The transverse-field Ising model on a 6-site fragment of the honeycomb lattice, at Γ = 2

With Pauli matrices on 6 sites, H = C − Γ Σ Xᵢ and C = Σ J ZᵢZⱼ over 5 bonds:
J = 1 on 1–3, 2–4, 3–4, 3–5, 4–6
Bound the lowest energy E₀.

Bounds are rounded outwards (lower ones down, upper ones up), and the values g(b) are rounded down before they are summed. Errors come from the printed bounds.

C is least, −5, in 2 configurations, such as {1,4,5} down. So −5 − 6×2 = −17 ≤ E₀ ≤ −12, the energy with every X = 1. Give each site half of its bonds' energy, of size at most ½Σ|J|. Xᵢ anticommutes with that, so E₀ ≥ −4×√(2² + 0.5²) − 2×√(2² + 1.5²) ≥ −13.247.

No off-diagonal element is positive, so E₀ ≥ min Hψ/ψ over configurations, for any ψ > 0 (Barta). Take ψ = r^(C/2) with r = 0.79. If flipping site i raises C by 2bᵢ, then Hψ/ψ = Σ g(bᵢ) with g(b) = −b/2 − 2×0.79ᵇ, which is at least −2.487 at b = 3, −2.08 at 1, −2.032 at −1, −2.557 at −3. The worst configuration at each value of C:
C | configurations | down spins of the worst | Hψ/ψ
−5 | 2 | {1,4,5} | 2g(3) + 4g(1) ≥ −13.294
−3 | 10 | {2,3} | g(3) + 4g(1) + g(−1) ≥ −12.839
−1 | 20 | {3} | g(3) + 2g(1) + 3g(−1) ≥ −12.743
1 | 20 | {1,5} | 3g(1) + 2g(−1) + g(−3) ≥ −12.861
3 | 10 | {1} | g(1) + 4g(−1) + g(−3) ≥ −12.765
5 | 2 | {} | 4g(−1) + 2g(−3) ≥ −13.242
So Barta's bound is E₀ ≥ −13.294.

The eigenvector certifies −12.63870 ≤ E₀ ≤ −12.63869. It has mean X ≈ 0.94, and weight ≈ 0.11 on the 2 minima of C. Optimized Barta and Rayleigh bounds, with sizes counted after symmetry, and errors from that upper end relative to the 0.63869 that it gains below −12:
  log ψ ∝ C (1 parameter): −13.279 (100%) and −12.626 (2.0%)
  a weight per bond (2 parameters): −13.208 (89%) and −12.627 (1.8%)
  + ZᵢZⱼ at distance 2 (4 parameters): −12.730 (14%) and −12.63814 (0.086%)
  + all ZᵢZⱼ (5 parameters): −12.689 (7.9%) and −12.63855 (0.022%)
  + any function of each bᵢ (6 parameters): −12.652 (2.1%) and −12.63867 (<0.01%)
Minimizing ⟨H⟩ subject only to ⟨O†O⟩ ≥ 0 needs no enumeration. It gives −12.664 (4.0%; 17 moments) with O spanned by 1 and single Paulis, −12.664 (4.0%; 22 moments) with bond ZZ too and −12.63911 (0.066%; 51 moments) with all bond strings.

The two simple lower bounds at other fields, each retuned:
Γ | anticommutation ≥ | r | Barta ≥ | E₀ ≤
0.25 | −5.28 | 0.4 | −5.44 | −5.14
1 | −8.08 | 0.656 | −8.19 | −7.34
3 | −18.88 | 0.85 | −18.89 | −18.42
10 | −60.28 | 0.9513 | −60.28 | −60.12